The fifth electron miniband of a CdZnSe/ZnSe superlattice with ten layers in 23.3 nm

At zero in-plane momentum, an electron's envelope u(z) has H = −(d/dz) p (d/dz) + V, with p = (38.1/m) meV nm² for a relative mass m. These model layers repeat without end:

layer | material | d (nm) | V (meV) | m
1 | ZnSe | 0.5 | 250 | 0.16
2 | Cd0.3Zn0.7Se | 3 | 0 | 0.14
3 | ZnSe | 1 | 250 | 0.16
4 | Cd0.3Zn0.7Se | 4 | 0 | 0.14
5 | ZnSe | 0.8 | 250 | 0.16
6 | Cd0.3Zn0.7Se | 3.5 | 0 | 0.14
7 | ZnSe | 2 | 250 | 0.16
8 | Cd0.3Zn0.7Se | 3.5 | 0 | 0.14
9 | ZnSe | 1.5 | 250 | 0.16
10 | Cd0.3Zn0.7Se | 3.5 | 0 | 0.14

Enclose miniband 5 for all Bloch vectors, in meV.

All bounds are rounded outwards (lower ones down, upper ones up). Widths, gaps and percentages come from the printed bounds.

A free (Neumann) cut lets u jump, so it can only lower the levels. A hard (Dirichlet) one forces u = 0, and can only raise them. Neither leaves any dependence on the Bloch vector. Cutting all ten interfaces leaves boxes with levels V + p(jπ/d)², from j = 0 if free and j = 1 if hard. Here p ≈ 238.125, 272.14, 238.125, 272.14, 238.125, 272.14, 238.125, 272.14, 238.125, 272.14 and pπ²/d² ≈ 9401, 298.4, 2350, 167.9, 3672, 219.3, 587.5, 219.3, 1045, 219.3. Rounded outwards, the free levels start 0, 0, 0, 0, 0, 167 and the hard ones 168, 220, 220, 220, 299, 672.

Cutting through the middles of layers 1, 3, 5, 7 and 9 leaves five wells.

between layers | lowest free levels ≥ | lowest hard levels ≤
1 and 3 | 42.1, 282.0 | 185.8, 746.1
3 and 5 | 36.6, 192.4 | 109.4, 438.6
5 and 7 | 50.5, 232.6 | 116.9, 465.5
7 and 9 | 59.9, 234.3 | 104.1, 414.8
9 and 1 | 41.0, 230.2 | 132.8, 532.0

Sorted, these put miniband 5 in [59.9, 185.8] and miniband 6 above 192.4, which proves a gap between them.

Each level is certified by a count. A layer's solution with end values u and w gives ⟨H − E⟩ = a(u² + w²) − 2buw, where q = √(|E − V|/p), a = pq cot qd and b = pq/sin qd (hyperbolic if E < V). Adding these forms gives an exact Schur complement, a cyclic matrix in which neighbouring interfaces couple by −b (the last by +b if u is antiperiodic). So the levels below E number Σ ⌊qd/π⌋, over layers with E > V, plus that matrix's negative pivots (Wittrick–Williams).

By Floquet theory the bottom of miniband 5 is the fifth periodic level. At E = 128.6, with p and q unrounded in the later columns:

layer | E − V | q | qd | a | b
1 | −121.4 | 0.7140 | 0.357 | 496.31 | 466.28
2 | 128.6 | 0.6874 | 2.062 | −100.14 | 212.19
3 | −121.4 | 0.7140 | 0.714 | 277.28 | 219.03
4 | 128.6 | 0.6874 | 2.750 | −452.65 | 489.78
5 | −121.4 | 0.7140 | 0.571 | 329.35 | 282.07
6 | 128.6 | 0.6874 | 2.406 | −206.69 | 278.78
7 | −121.4 | 0.7140 | 1.428 | 190.77 | 86.51
8 | 128.6 | 0.6874 | 2.406 | −206.69 | 278.78
9 | −121.4 | 0.7140 | 1.071 | 215.26 | 132.02
10 | 128.6 | 0.6874 | 2.406 | −206.69 | 278.78

From the interface before layer 1, the diagonal is 289.62, 396.17, 177.14, −175.37, −123.30, 122.66, −15.92, −15.92, 8.57, 8.57 and the corner entry −278.78. These rounded entries have pivots 290, −355, 304, −333, 597, −10.6, 7283, −16.9, 4594, 1.1, of the same signs as the exact ones, so the count is 0 + 4 = 4 and the bottom is above 128.6.

The top of miniband 5 is the fifth antiperiodic level. At E = 133.6:

layer | E − V | q | qd | a | b
1 | −116.4 | 0.6992 | 0.350 | 495.49 | 466.69
2 | 133.6 | 0.7007 | 2.102 | −112.02 | 221.15
3 | −116.4 | 0.6992 | 0.699 | 275.72 | 219.78
4 | 133.6 | 0.7007 | 2.803 | −540.81 | 573.44
5 | −116.4 | 0.6992 | 0.559 | 328.07 | 282.68
6 | 133.6 | 0.7007 | 2.452 | −231.36 | 299.81
7 | −116.4 | 0.6992 | 1.398 | 188.12 | 87.59
8 | 133.6 | 0.7007 | 2.452 | −231.36 | 299.81
9 | −116.4 | 0.6992 | 1.049 | 213.09 | 132.99
10 | 133.6 | 0.7007 | 2.452 | −231.36 | 299.81

From the interface before layer 1, the diagonal is 264.13, 383.47, 163.70, −265.09, −212.74, 96.71, −43.24, −43.24, −18.27, −18.27 and the corner entry 299.81. These rounded entries have pivots 264, −441, 275, −441, 533, −53.2, 1645, −47.9, 1858, −1.4, of the same signs as the exact ones, so the count is 0 + 5 = 5 and the top is below 133.6.

Bisecting on the same count gives the levels for each choice of cut:

cut at | bottom ≥ | top ≤ | excess over the last row's width | time
every interface | 0 | 299 | 6052% | –
every barrier | 59.9 | 185.8 | 2491% | 1.1 s
middle of layer 1 only | 101.8 | 143.0 | 748% | 0.2 s on average
middle of layer 2 only | 120 | 226 | 2081% | –
middle of layer 3 only | 110.3 | 146.8 | 651% | –
middle of layer 4 only | 108 | 226 | 2328% | –
middle of layer 5 only | 123.8 | 135.4 | 139% | –
middle of layer 6 only | 99 | 226 | 2513% | –
middle of layer 7 only | 128.67 | 133.54 | 0.21% | –
middle of layer 8 only | 99 | 228 | 2554% | –
middle of layer 9 only | 121.2 | 138.9 | 264% | –
middle of layer 10 only | 102 | 228 | 2493% | –
no cut | 128.67 | 133.53 | – | 0.2 s

The free cut in layer 1 loses about 27 at the bottom. Adding γu² just after it and subtracting γu² just before it changes nothing in the uncut crystal, but makes the bound 122.16 at γ = 400, 128.67 at γ = 810 and 123.72 at γ = 1600 meV nm. These γ are chosen from the uncut crystal's edge state, as about half, once and twice its p(du/dz)/u ≈ 808 there.

With no cut, the bottom is also at most 128.68 and the top at least 133.52, so the width lies in [4.84, 4.86]. Miniband 4 ends in [99.11, 99.12], so the gap below lies in [29.55, 29.57]. Miniband 6 starts in [227.87, 227.88], so the gap above lies in [94.34, 94.36].